26 particles with the Riesz repulsion 1/r⁶ in a periodic 2D cell

26 identical classical particles lie in a periodic cell of area 26, which is a 1 : √3 rectangle. They and their images interact by v(r) = 1/r⁶. Enclose e₀, the least value of the energy per particle e.

Bounds, including the one on the difference from the infinite crystal, are rounded outwards (lower ones down, upper ones up). Gaps come from the printed bounds.

The edges are 3.874, 6.711, and the wave exp(2πik·x) with indices (n₁ n₂) has k² = q/45.033, where q = 3n₁² + n₂². Take Ewald's split v = s + w with s = ∫ exp(−τr²) τ² dτ/Γ(3) over τ > π, and let a hat denote the Fourier transform. Then e = b + ½ Σ s(r) + ½ Σ m ŵ(k). The first sum is over a particle's partners and images, averaged over particles, and the second over k ≠ 0, with m = |Σ exp(2πik·x)|²/676. The constant is b = [ŵ(0) − w(0)]/2 = 1.2919282. Both sums are nonnegative, so e₀ ≥ 1.291.

A Bravais lattice fits if its reciprocal basis has integer indices with determinant ±26. The best found are:
basis | q | first three r (partners) | ½ Σ s | ½ Σ m ŵ | e, at most
(1 7) (4 2) | 52, 52 | 1.075 (6), 1.861 (6), 2.149 (6) | 0.5805543 | 0.1981458 | 2.0706283
(2 6) (4 −1) | 48, 49 | 1.032 (2), 1.043 (2), 1.164 (2) | 0.6317 | 0.2080 | 2.1317
(3 4) (2 −6) | 43, 48 | 0.977 (2), 1.032 (2), 1.324 (2) | 0.7934 | 0.2389 | 2.325
(1 6) (4 −2) | 39, 52 | 0.931 (2), 1.075 (2), 1.422 (4) | 0.9574 | 0.2655 | 2.515
None of 304 numerical descents beats the first.

Following Delsarte and Yudin, move a function g(x) = Σ g_k cos(2πk·x)/26 from the first sum to the second. Both stay nonnegative if g lies below s summed over images and g_k ≥ −ŵ(k), and the bound rises by [g₀ − g(0)]/2. Linear programs find g, and Taylor bounds on boxes prove the inequality. Gaps are relative to the 0.779 between b and the upper bound. Unused waves have g_k = 0, so their ½ Σ m ŵ is dropped, which is listed for the best trial on the same scale. The relaxed (dual) optimum can give an unused wave an impossible m ≤ −0.002, and the first with k² < 5.5 is named.
q up to | waves | lower bound | gap | dropped | violated | seconds
13 | 26 | 1.386 | 88% | 25% | m(0 4) = −0.22 | 0.2
28 | 56 | 1.774 | 38% | 25% | m(3 2) = −0.31 | 0.2
49 | 90 | 1.860 | 27% | 25% | m(0 8) = −0.20 | 0.4
100 | 182 | 2.06882 | 0.23% | under 0.1% | m(1 10) = −0.080 | 0.6 (second of two passes)
151 | 278 | 2.0705605 | 0.0087% | under 0.1% | – | 0.9 (second of two passes)
225 | 406 | 2.0706255 | 0.00036% | under 0.1% | – | 0.4 (second of two passes)
So 2.0706255 ≤ e₀ ≤ 2.0706283. The smallest gaps also reflect the solver's tolerance, which tightens from row to row.

Some waves of the best certificate, with m averaged over those related by symmetry (uncertified; 0 means zero within the solvers' tolerance):
indices | number | q | k | ŵ | ŵ + g_k | m, relaxed | m, trial
(0 1) | 2 | 1 | 0.149 | 6.81 | 11.5 | 0 | 0
(1 0) | 2 | 3 | 0.258 | 5.37 | 9.36 | 0 | 0
(0 2) | 2 | 4 | 0.298 | 4.81 | 8.47 | 0 | 0
(0 6) | 2 | 36 | 0.894 | 0.249 | 0.189 | 0 | 0
(3 3) | 4 | 36 | 0.894 | 0.249 | 0.186 | 0 | 0
(2 5) | 4 | 37 | 0.906 | 0.229 | 0.155 | 0 | 0
(1 6) | 4 | 39 | 0.931 | 0.193 | 0.109 | 0 | 0
(3 4) | 4 | 43 | 0.977 | 0.138 | 0.032 | 0 | 0
(2 6) | 4 | 48 | 1.032 | 0.0916 | 1.1×10⁻⁵ | 0 | 0
(4 0) | 2 | 48 | 1.032 | 0.0916 | 2.0×10⁻⁵ | 0 | 0
(0 7) | 2 | 49 | 1.043 | 0.0844 | 2.4×10⁻⁵ | 0 | 0
(4 1) | 4 | 49 | 1.043 | 0.0844 | 1.9×10⁻⁵ | 0 | 0
(1 7) | 4 | 52 | 1.075 | 0.0660 | 0 | 0.50 | 0.50
(3 5) | 4 | 52 | 1.075 | 0.0660 | 0 | 0.50 | 0.50
(4 2) | 4 | 52 | 1.075 | 0.0660 | 0 | 0.50 | 0.50
(4 3) | 4 | 57 | 1.125 | 0.0440 | 1.5×10⁻⁵ | 0 | 0
(2 7) | 4 | 61 | 1.164 | 0.0319 | 1.6×10⁻⁵ | 0 | 0
(3 6) | 4 | 63 | 1.183 | 0.0271 | 9.8×10⁻⁵ | 0 | 0
(0 8) | 2 | 64 | 1.192 | 0.0251 | 0.0071 | 0 | 0
(4 4) | 4 | 64 | 1.192 | 0.0251 | 0.00087 | 0 | 0

The infinite triangular crystal has e = 2.0706283. The trial matches that, and nothing in this cell is more than 2.8×10⁻⁶ lower.